Borromean windows of AABB and its parts, in soft-core wells

Particles move in the three-dimensional continuum at zero total momentum, with H = Σkᵢpᵢ² + gΣxᵢⱼ v(rᵢⱼ), p = −i∇ and v(r) = 1.5 exp(−(r/0.7)²) − exp(−r²). Here k = ħ²/2m is 1/10 for A and 1 for B, and x is 0.15 for AA, 1 for AB and 0.91 for BB. Like particles are bosons. For AAB, ABB and AABB, numbered as written, bound the critical g above which H has negative spectrum. Which can be bound while none of their parts is?

Bounds are rounded outwards (lower ones down, upper ones up), which can only narrow a proved window. The table's ratios come from the printed bounds, and are also rounded outwards.

Counting nodes at zero energy shows that p² + gv first binds at g₀ ∈ [7.2314, 7.2315]. So a pair binds at g₀(kᵢ + kⱼ)/x, which is in [9.641, 9.642] for AA, [7.954, 7.955] for AB and [15.893, 15.894] for BB.
If the kinetic energy T is at least Σaᵢⱼpᵢⱼ², with each pᵢⱼ conjugate to rᵢⱼ, then H ≥ 0 for g ≤ g₀ min(a/x). The naive shares (kᵢ + kⱼ)/(number of bodies − 1) drop each pair's overall motion, and Hall and Post's (kᵢ + kⱼ)(mᵢ + mⱼ)/Σm do not. Better still, take a simplex with squared edges Dᵢⱼ, put (Dⱼₗ − Dᵢₗ)/2Dᵢⱼ of each spectator's pₗ into pᵢⱼ, match T whenever pᵢ = −pⱼ and the rest vanish, and tune D until a is nearly proportional to x. Shares and their equations are exact rationals, used unrounded, and decimals of a/x are rounded down. In the other direction, a trial state has negative energy above g = ⟨T⟩/⟨−Σxv⟩.

AAB. For AA and AB, the naive a/x = (2/3, 11/20) gives 3.977, and Hall and Post's (1.269, 0.5761) gives 4.166. Edges D₁₂ = 11 and D₁₃ = 21 give p₁₂ = (p₁ − p₂)/2 and p₁₃ = (p₁ − p₃)/2 + (5/21)p₂. Matching needs
a₁₂ + 0.1372 a₁₃ ≈ 0.2
(1/4) a₁₂ + 1.5448 a₁₃ ≈ 1.1
so T ≈ 0.1046 p₁₂² + 0.6951 (p₁₃² + p₂₃²). Now a/x ≥ (0.6975, 0.6951), and nothing binds up to 5.026.

ABB. For AB and BB, the naive a/x = (11/20, 1.098) gives 3.977, and Hall and Post's (1.008, 0.3663) gives only 2.648. Edges D₁₂ = 29 and D₂₃ = 48 give p₁₂ = (p₁ − p₂)/2 + (19/58)p₃ and p₂₃ = (p₂ − p₃)/2. Matching needs
1.0297 a₁₂ + (1/4) a₂₃ ≈ 1.1
1.3698 a₁₂ + a₂₃ ≈ 2
so T ≈ 0.8730 (p₁₂² + p₁₃²) + 0.8042 p₂₃². Now a/x ≥ (0.8730, 0.8836), and nothing binds up to 6.313.

AABB. For AA, AB and BB, the naive a/x = (4/9, 11/30, 0.7326) gives 2.651, and Hall and Post's (40/33, 11/20, 0.1998) gives only 1.444. Edges D₁₂ = 20, D₁₃ = 45 and D₃₄ = 72 give p₁₂ = (p₁ − p₂)/2, p₁₃ = (p₁ − p₃)/2 + (5/18)p₂ + (3/10)p₄ and p₃₄ = (p₃ − p₄)/2. Matching needs
a₁₂ + (16/81) a₁₃ = 1/5
(1/4) a₁₂ + (3332/2025) a₁₃ + (1/4) a₃₄ = 11/10
(64/25) a₁₃ + a₃₄ = 2
so T = (19/220) p₁₂² + (405/704) (p₁₃² + p₁₄² + p₂₃² + p₂₄²) + (29/55) p₃₄². Now a/x ≥ (19/33, 0.5752, 0.5794), and nothing binds up to 4.159.

Sums of correlated Gaussians (their number and time in brackets) give upper bounds. The last column is the critical g relative to the g at which one of the cluster's pairs first binds, so it is at most 1.
cluster | critical g ≥ | ≤, small basis | ≤, large basis | ratio
AAB | 5.026 | 6.064 (8, 0.1 s) | 6.021 (32, 0.6 s) | [0.631, 0.757]
ABB | 6.313 | 7.528 (8, 0.1 s) | 7.416 (32, 0.6 s) | [0.793, 0.933]
AABB | 4.159 | 5.261 (10, 0.4 s) | 5.229 (48, 7.1 s) | [0.522, 0.658]
AAB is bound with no bound part for 6.021 < g ≤ 7.954. ABB is bound with no bound part for 7.416 < g ≤ 7.954. AABB has negative spectrum before any pair does, but AAB is only excluded up to 5.026, so which of them binds first is undecided.